Energy bounds for the spin-½ XXZ chain with bonds from the substitution A → ABB, B → AAA

An infinite chain has spins Sₙ of length ½ (ħ = 1). A bond of type A adds 0.5 (SˣₙSˣₙ₊₁ + SʸₙSʸₙ₊₁) + 0.25 SᶻₙSᶻₙ₊₁ to H, and one of type B adds SˣₙSˣₙ₊₁ + SʸₙSʸₙ₊₁ + 0.5 SᶻₙSᶻₙ₊₁. The letters are those of the infinite word that A → ABB, B → AAA generates. Bound the ground-state energy per site, e.

Bounds are rounded outwards (lower ones down, upper ones up). Gaps come from the printed bounds.

The word begins ABBAAAAAAABBABBABBABBABB. The letter counts transform by [[1, 3], [2, 0]], with leading eigenvalue 3, so A and B have frequencies 3/5 and 2/5. Counting longer words in the substituted ones gives theirs likewise. Share each term equally among the windows of three spins that hold it. H is the sum of the windows' operators, so e is at least the mean of their lowest levels.

bonds | frequency | operator | lowest level
AA | 2/5 | 0.25 (Sˣ₁Sˣ₂ + Sʸ₁Sʸ₂) + 0.125 Sᶻ₁Sᶻ₂ + 0.25 (Sˣ₂Sˣ₃ + Sʸ₂Sʸ₃) + 0.125 Sᶻ₂Sᶻ₃ | −(1 + √33)/32 ≈ −0.2108
AB | 1/5 | 0.25 (Sˣ₁Sˣ₂ + Sʸ₁Sʸ₂) + 0.125 Sᶻ₁Sᶻ₂ + 0.5 (Sˣ₂Sˣ₃ + Sʸ₂Sʸ₃) + 0.25 Sᶻ₂Sᶻ₃ | −0.3390
BA | 1/5 | 0.5 (Sˣ₁Sˣ₂ + Sʸ₁Sʸ₂) + 0.25 Sᶻ₁Sᶻ₂ + 0.25 (Sˣ₂Sˣ₃ + Sʸ₂Sʸ₃) + 0.125 Sᶻ₂Sᶻ₃ | −0.3390
BB | 1/5 | 0.5 (Sˣ₁Sˣ₂ + Sʸ₁Sʸ₂) + 0.25 Sᶻ₁Sᶻ₂ + 0.5 (Sˣ₂Sˣ₃ + Sʸ₂Sʸ₃) + 0.25 Sᶻ₂Sᶻ₃ | −(1 + √33)/16 ≈ −0.4215

So e ≥ −0.3043.

On four spins equal shares give −0.3195. Shares may depend on the word, if they still add up along the chain. These optimized and rounded ones do better:

bonds | frequency | operator | lowest level
AAA | 1/3 | 0.15 (Sˣ₁Sˣ₂ + Sʸ₁Sʸ₂) + 0.05 Sᶻ₁Sᶻ₂ + 0.2 (Sˣ₂Sˣ₃ + Sʸ₂Sʸ₃) + 0.15 Sᶻ₂Sᶻ₃ + 0.15 (Sˣ₃Sˣ₄ + Sʸ₃Sʸ₄) + 0.05 Sᶻ₃Sᶻ₄ | −0.2125
AAB | 1/15 | 0.15 (Sˣ₁Sˣ₂ + Sʸ₁Sʸ₂) + 0.05 Sᶻ₁Sᶻ₂ + 0.3 (Sˣ₂Sˣ₃ + Sʸ₂Sʸ₃) + 0.2 Sᶻ₂Sᶻ₃ + 0.2 (Sˣ₃Sˣ₄ + Sʸ₃Sʸ₄) + 0.05 Sᶻ₃Sᶻ₄ | −(11 + √113)/80 ≈ −0.2704
ABB | 1/5 | 0.05 (Sˣ₁Sˣ₂ + Sʸ₁Sʸ₂) + 0.4 (Sˣ₂Sˣ₃ + Sʸ₂Sʸ₃) + 0.25 Sᶻ₂Sᶻ₃ + 0.4 (Sˣ₃Sˣ₄ + Sʸ₃Sʸ₄) + 0.2 Sᶻ₃Sᶻ₄ | −0.3621
BAA | 1/15 | 0.2 (Sˣ₁Sˣ₂ + Sʸ₁Sʸ₂) + 0.05 Sᶻ₁Sᶻ₂ + 0.3 (Sˣ₂Sˣ₃ + Sʸ₂Sʸ₃) + 0.2 Sᶻ₂Sᶻ₃ + 0.15 (Sˣ₃Sˣ₄ + Sʸ₃Sʸ₄) + 0.05 Sᶻ₃Sᶻ₄ | −(11 + √113)/80 ≈ −0.2704
BAB | 2/15 | 0.2 (Sˣ₁Sˣ₂ + Sʸ₁Sʸ₂) + 0.05 Sᶻ₁Sᶻ₂ + 0.4 (Sˣ₂Sˣ₃ + Sʸ₂Sʸ₃) + 0.25 Sᶻ₂Sᶻ₃ + 0.2 (Sˣ₃Sˣ₄ + Sʸ₃Sʸ₄) + 0.05 Sᶻ₃Sᶻ₄ | −0.3318
BBA | 1/5 | 0.4 (Sˣ₁Sˣ₂ + Sʸ₁Sʸ₂) + 0.2 Sᶻ₁Sᶻ₂ + 0.4 (Sˣ₂Sˣ₃ + Sʸ₂Sʸ₃) + 0.25 Sᶻ₂Sᶻ₃ + 0.05 (Sˣ₃Sˣ₄ + Sʸ₃Sʸ₄) | −0.3621

So e ≥ −0.2960.

From above, cut the chain into blocks in symmetrized ground states, so that cut bonds average to zero. For example, open blocks have ground energies −0.313 for A, −0.625 for B, −0.678 for AAA, −0.972 for AAB, −1.082 for ABB and −1.275 for BAB. Optimized cuts give e ≤ −0.218 for blocks of up to 2 spins, −0.243 for 4, −0.256 for 6, −0.256 for 8, −0.258 for 10, −0.261 for 12 and −0.261 for 14. With up to six, the main blocks are BBABB (40% of the spins), AAAAA (20%) and AAABB (20%). After 6 substitutions A and B become blocks of 729 and 729 spins that tile the chain with the frequencies of A and B. On them, matrix-product states of bond dimension 16 have energies of at most −189.17 and −201.79, so the mean energy over the mean length gives e ≤ −0.266.

In the optimized lower bounds below, each window may pass to the next any operator on their common spins, which can beat the shares printed above. A gap is the distance to −0.266, as a fraction of |e| ≈ 0.266.

spins | words | equal shares | gap | optimized | gap | time
3 | 4 | −0.3043 | 14% | −0.3043 | 14% | 0.2 s
4 | 6 | −0.3195 | 20% | −0.296 | 11% | 0.5 s
5 | 8 | −0.291 | 9.4% | −0.279 | 4.9% | 0.8 s
6 | 10 | −0.298 | 12% | −0.279 | 4.9% | 1 s

Hence −0.279 ≤ e ≤ −0.266. The lower bound comes from the optimized windows of five spins in this table, by a separate certificate that is not printed.